Lattice gas on the A15 lattice, with a hard core, V₂, V₃, V₄, ε_A and ε_B

The infinite A15 lattice has sites (0,0,0), (2,2,2) of type A and (0,2,−1), (2,−1,0), (2,1,0), (0,2,1), (−1,0,2), (1,0,2) of type B, repeated with periods (4,0,0), (0,4,0) and (0,0,4), with metric R² = x² + y² + z². Each site has an occupation n = 0 or 1, and H = Σ V nᵢnⱼ, counting each pair once, with couplings labelled by symmetry class. No two particles may form a pair of class 1. A particle also costs ε_A on type A and ε_B on type B.

class | R² | example | pairs per site
1 | 4 | (2,−1,0) to (2,1,0), B–B | 3/4
2 | 5 | (0,0,0) to (2,1,0), A–B | 3
3 | 6 | (2,1,0) to (0,2,1), B–B | 3
4 | 12 | (0,0,0) to (2,2,2), A–A | 1

Bound the least energy per site E₀ at each density θ from 0 to close packing, for (V₂, V₃, V₄, ε_A, ε_B) = (4, −1, 2, 0, 1), (4, 1, −1, 0, 0), (3, 2, −1, 0, 0), (8, 1, 6, 8, 0) and (6, 3, −1, 5, 0).

With spatial averages θ = ⟨n⟩ and P = ⟨nᵢnⱼ⟩, the energy per site is E = 3V₂P₂ + 3V₃P₃ + V₄P₄ + (1/4)ε_A θ_A + (3/4)ε_B θ_B. An inequality that holds in every state of a small cluster can be averaged over all the cluster's symmetry images. That makes it a linear constraint on these moments in any configuration, periodic or not. Below, a, b, c, … are the values on a cluster's sites, in order, and brackets give the classes of their pairs. Coexisting domains of two structures attain the chord between their points (θ, E). Kanamori's method proves a chord to be E₀ by writing E minus the chord as a sum of nonnegative terms. Overall θ = (θ_A + 3θ_B)/4.

For (4, −1, 2, 0, 1), E = (3/4)θ_B + 12P₂ − 3P₃ + 2P₄. A search of periodic cells suggests these structures, with moments (θ_A, θ_B, P₂, P₃, P₄):
I: the empty lattice; (0, 0, 0, 0, 0); θ = 0, E = 0
II: particles only where x + y − z ≡ 1 mod 4 (8-site cell, space group R32); (0, 1/2, 0, 1/4, 0); θ = 3/8, E = −3/8
III: particles only where x − y + z ≡ 0, 3 mod 4 (8-site cell, space group R3); (1/2, 1/2, 1/4, 1/4, 0); θ = 1/2, E = 21/8
IV: vacancies only where x + y − z ≡ 3 mod 4 (8-site cell, space group R32); (1, 1/2, 1/2, 1/4, 1); θ = 5/8, E = 61/8

On the triangle a (2,−1,0), b (2,1,0), c (1,0,2) [types BBB; ab excluded; ac, bc in class 3], the integer N = a+b−c has ⟨N⟩ = θ_B and ⟨N²⟩ = 3θ_B − 4P₃, so N(N−1) ≥ 0 gives L₁ = θ_B − 2P₃ ≥ 0.
Chord I–II is exact, as E + θ = (3/2)L₁ + (1/4)θ_A + 12P₂ + 2P₄ ≥ 0.
On (2,−1,0), (2,1,0) [types BB; excluded], L₂ = ⟨(1−a)(1−b)⟩ = 1 − 2θ_B ≥ 0.
On the triangle a (2,−1,0), b (0,0,0), c (2,1,0) [types BAB; ac excluded; ab, bc in 2], (a+b+c−1)(a+b+c−2) ≥ 0 gives L₃ = 1 − θ_A − 2θ_B + 2P₂ ≥ 0.
Chord II–III is exact, as E − (24θ − 75/8) = (3/2)L₁ + (27/8)L₂ + 6L₃ + 2P₄ ≥ 0.
On (0,0,0), (2,2,2) [types AA; in class 4], L₄ = ⟨(1−a)(1−b)⟩ = 1 − 2θ_A + P₄ ≥ 0.
Chord III–IV is exact, as E − (40θ − 139/8) = (3/2)L₁ + (75/8)L₂ + 6L₃ + 2L₄ ≥ 0.
Also 5/8 − θ = (3/8)L₂ + (1/4)(1 − θ_A), so IV is close-packed.

So at chemical potential μ the ground state has θ = 3/8 for −1 < μ < 24 and θ = 1/2 for 24 < μ < 40. A linear program at fixed θ also bounds E₀, starting from the range that the one-site moments leave each term alone (Fréchet's inequalities). The table gives its bound at the θ of II, III and IV as larger clusters are admitted, and the worst gap there, relative to |E| = 61/8 of IV.

θ | 3/8 | 1/2 | 5/8 | gap
each term alone (Fréchet) | −9/8 | −3/2 | −15/8 | 125%
plus L on ≤ 2 sites | −9/8 | −9/8 | 55/8 | 49%
plus L on ≤ 3 sites | −3/8 | 21/8 | 61/8 | 0

For (4, 1, −1, 0, 0), E = 12P₂ + 3P₃ − P₄. The candidates are:
I: θ = 0, E = 0
V: particles on type A and vacancies on type B; (1, 0, 0, 0, 1); θ = 1/4, E = −1
II: θ = 3/8, E = 3/4
IV: θ = 5/8, E = 23/4

On the sites of L₄, L₅ = ⟨a(1−b)⟩ = θ_A − P₄ ≥ 0.
Chord I–V is exact, as E + 4θ = L₅ + 3θ_B + 12P₂ + 3P₃ ≥ 0.
On the tetrahedron a (2,−1,0), b (0,0,0), c (2,1,0), d (1,0,2) [types BABB; ac excluded; ab, bc, bd in 2; ad, cd in 3], N = a+b+c+d has ⟨N⟩ = θ_A + 3θ_B and ⟨N²⟩ = θ_A + 3θ_B + 6P₂ + 4P₃, so (N−1)(N−2) ≥ 0 gives L₆ = 1 − θ_A − 3θ_B + 3P₂ + 2P₃ ≥ 0.
Chord V–II is exact, as E − (14θ − 9/2) = 3L₃ + L₅ + (3/2)L₆ + (3/2)P₂ ≥ 0.
On the tetrahedron a (2,−1,0), b (2,1,0), c (1,0,2), d (3,0,2) [types BBBB; ab, cd excluded; ac, ad, bc, bd in 3], N = a+b+c+d has ⟨N⟩ = 4θ_B and ⟨N²⟩ = 4θ_B + 8P₃, so (N−1)(N−2) ≥ 0 gives L₇ = 1 − 4θ_B + 4P₃ ≥ 0.
Chord II–IV is exact, as E − (20θ − 27/4) = 6L₃ + L₅ + (3/4)L₇ ≥ 0.
So θ = 1/4 for −4 < μ < 14 and θ = 3/8 for 14 < μ < 20. At θ = 5/8 the linear program's bound, with Fréchet's inequalities always kept, drops from 23/4 to 5 without L₇. No other single L matters there.

For (3, 2, −1, 0, 0), E = 9P₂ + 6P₃ − P₄. The candidates are:
I: θ = 0, E = 0
V: θ = 1/4, E = −1
VI: particles only at (−1,0,−2), (2,2,−2), (2,−1,0), (0,0,0), (4,0,0), (0,4,0), (0,2,1), (2,−2,2), (5,0,2), (−2,2,2), (2,2,2), (0,−2,3), (0,0,4), (2,1,4), with periods (4,4,4), (4,−4,4), (−4,4,4) (32-site cell, space group I-43d); (1, 1/4, 1/4, 0, 1); θ = 7/16, E = 5/4
IV: θ = 5/8, E = 5

Chord I–V is exact, as E + 4θ = L₅ + 3θ_B + 9P₂ + 6P₃ ≥ 0.
Chord V–VI is exact, as E − (12θ − 4) = 3L₃ + L₅ + L₆ + 4P₃ ≥ 0.
Chord VI–IV is exact, as E − (20θ − 15/2) = (9/2)L₃ + (3/2)L₇ + (1/2)(1 − θ_A) + (1 − P₄) ≥ 0.
So θ = 1/4 for −4 < μ < 12 and θ = 7/16 for 12 < μ < 20. At θ = 5/8 the linear program's bound drops from 5 to 7/2 without L₇. No other single L matters there.

For (8, 1, 6, 8, 0), E = 2θ_A + 24P₂ + 3P₃ + 6P₄. The candidates are:
I: θ = 0, E = 0
VII: particles only at (−1,0,−2), (2,−1,0), (0,2,1), (5,0,2), (0,−2,3), (2,1,4), with periods (4,4,4), (4,−4,4), (−4,4,4) (32-site cell, space group I-43d); (0, 1/4, 0, 0, 0); θ = 3/16, E = 0
II: θ = 3/8, E = 3/4
III: θ = 1/2, E = 31/4
IV: θ = 5/8, E = 83/4

Chord I–VII is exact, as E = 2θ_A + 24P₂ + 3P₃ + 6P₄ ≥ 0.
Chord VII–II is exact, as E − (4θ − 3/4) = (3/4)L₇ + θ_A + 24P₂ + 6P₄ ≥ 0.
Chord II–III is exact, as E − (56θ − 81/4) = (15/2)L₂ + 12L₃ + (3/4)L₇ + 6P₄ ≥ 0.
Chord III–IV is exact, as E − (104θ − 177/4) = (51/2)L₂ + 12L₃ + 6L₄ + (3/4)L₇ ≥ 0.
So θ = 3/16 for 0 < μ < 4, θ = 3/8 for 4 < μ < 56 and θ = 1/2 for 56 < μ < 104. At θ = 5/8 the linear program's bound drops from 83/4 to 20 without L₇. No other single L matters there.

For (6, 3, −1, 5, 0), E = (5/4)θ_A + 18P₂ + 9P₃ − P₄. The candidates are:
I: θ = 0, E = 0
VII: θ = 3/16, E = 0
V: θ = 1/4, E = 1/4
II: θ = 3/8, E = 9/4
IV: θ = 5/8, E = 23/2

Chord I–VII is exact, as E = L₅ + (1/4)θ_A + 18P₂ + 9P₃ ≥ 0.
On (0,0,0), (2,1,0), (2,−2,2) [types ABA; ab in 2; ac in 4; bc in a further class 5, with R² = 13], (a+b−c)(a+b−c−1) ≥ 0 gives θ_A + P₂ − P₄ − P₅ ≥ 0. On a (2,−1,0), b (0,0,0), c (2,1,0), d (1,0,2), e (3,0,2) [types BABBB; ac, de excluded; ab, bc, bd in 2; ad, ae, cd, ce in 3; be in 5], N = a+b+c+d+e has ⟨N⟩ = θ_A + 4θ_B and ⟨N²⟩ = θ_A + 4θ_B + 6P₂ + 8P₃ + 2P₅, so (N−1)(N−2) ≥ 0 gives 1 − θ_A − 4θ_B + 3P₂ + 4P₃ + P₅ ≥ 0. Adding these two cancels P₅ and leaves L₈ = 1 − 4θ_B + 4P₂ + 4P₃ − P₄ ≥ 0.
Chord VII–V is exact, as E − (4θ − 3/4) = (1/4)L₅ + (3/4)L₈ + 15P₂ + 6P₃ ≥ 0.
Chord V–II is exact, as E − (16θ − 15/4) = (1/4)L₃ + (5/2)L₆ + L₈ + 6P₂ ≥ 0.
Chord II–IV is exact, as E − (37θ − 93/8) = (3/8)L₂ + 9L₃ + L₅ + (9/4)L₇ ≥ 0.
So θ = 3/16 for 0 < μ < 4, θ = 1/4 for 4 < μ < 16 and θ = 3/8 for 16 < μ < 37. At θ = 5/8 the linear program's bound drops from 23/2 to 37/4 without L₇. No other single L matters there.

The searches whose results were kept took 1 s.